Barta bounds for the 4fφ level of PH¹⁵⁺ at R = 0.4

An electron in ℝ³ has H = −½Δ − 15/r_A − 1/r_B in atomic units, with A and B fixed 0.4 apart. With ξ = (r_A+r_B)/0.4 and η = (r_B−r_A)/0.4, 4fφ is ρ³e^(3iφ)f(ξ)g(η), in cylindrical ρ and φ, where f has no node and g has no node. We enclose its energy E without any integral.

Bounds are rounded outwards (lower ones down, upper ones up). Gaps come from the printed bounds.

The atomic ψ = ρ³e^(3iφ)exp(−(15/4)r_A) has Hψ/ψ = −225/32 − 1/r_B, which has no floor. With both cusps, ρ³e^(3iφ)exp(−(15/4)r_A − (1/4)r_B) has Hψ/ψ = −113/16 − (15/16)cos θ, where AB subtends θ at the electron, so −8 ≤ E ≤ −49/8.

For E = −(25/2)p², 2r_Ar_B(H−E) acts on fg as the sum of
X = −(ξ²−1)∂² − 8ξ∂ + p²(ξ²−1) − 6.4ξ and Y = −(1−η²)∂² + 8η∂ + p²(1−η²) − 5.6η.
X's lowest eigenvalue α and Y's lowest β grow with p and cancel at 4fφ, so α + β ≥ 0 at some p proves E ≥ −(25/2)p². By Barta's inequality they lie within the ranges of Xf/f and Yg/g for positive trial functions.

From below, take p = 0.802, t = (ξ−1)/(ξ+1) in [0,1), and f = e^(−0.802ξ). Then Xf/f has the term (1.604×4 − 6.4)ξ ≥ 0.016, and the rest is 0, which runs from 0.0000 at t = 0 to 0.0000 at 1. Adding the ξ term's 0.016, α ≥ 0.016.
Put g = exp(∫v dη) with v = 0.7. Then Yg/g = 0.6432 − 5.6η − 0.6432η² − (1−η²)(0.49) + 8η(0.7)
= 0.1532 − 0.1532η²,
whose turning and end values are 0.0000 at η = −1, 0.1532 at 0 and 0.0000 at 1. So β ≥ 0.000, α + β ≥ 0.016, and E ≥ −(25/2)(0.802)² ≥ −8.05. Here and below, coefficients are shown rounded, but each step and value uses the exact ones.

From above, take p = 0.794, and f = (ξ+1)^(0.03) e^(−0.794ξ). Then Xf/f has the term (1.588×4.03 − 6.4)ξ ≤ −0.00036, and the rest is −0.1676 − 0.0909t, which runs from −0.1676 at t = 0 to −0.2585 at 1. Adding the ξ term's −0.00036, α ≤ −0.168.
Put g = exp(∫v dη) with v = 0.7. Then Yg/g = 0.6304 − 5.6η − 0.6304η² − (1−η²)(0.49) + 8η(0.7)
= 0.1404 − 0.1404η²,
whose turning and end values are 0.0000 at η = −1, 0.1404 at 0 and 0.0000 at 1. So β ≤ 0.141, α + β ≤ −0.027, and E ≤ −(25/2)(0.794)² ≤ −7.880.

At p = 0.802, β's floor 0.000 becomes −5.60 without the coefficient 0.7.

Tuning p and the polynomials in the two exponents, of the listed degrees in t and η, gives these bounds on E. It starts from a fit to the finite-difference results below. The slack is how far the floors lie under α and β at the true p.
degrees | lower | upper | gap/(−E) | slack under α, β | time
0, 0 | −13.6 | −4.9 | 110% | 0.02, 6 | 4 ms
0, 1 | −8.001 | −7.902 | 1.2% | 0.02, 0.1 | 30 ms
1, 2 | −7.9343 | −7.9303 | 0.050% | 0.0002, 0.002 | 70 ms
1, 3 | −7.9331 | −7.9311 | 0.025% | 0.0002, 0.0002 | 70 ms
2, 4 | −7.932873 | −7.932857 | 0.00020% | 9×10⁻⁶, 4×10⁻⁶ | 80 ms

Finite differences, uncertified, give E ≈ −7.93287 and α = −β ≈ −0.1261.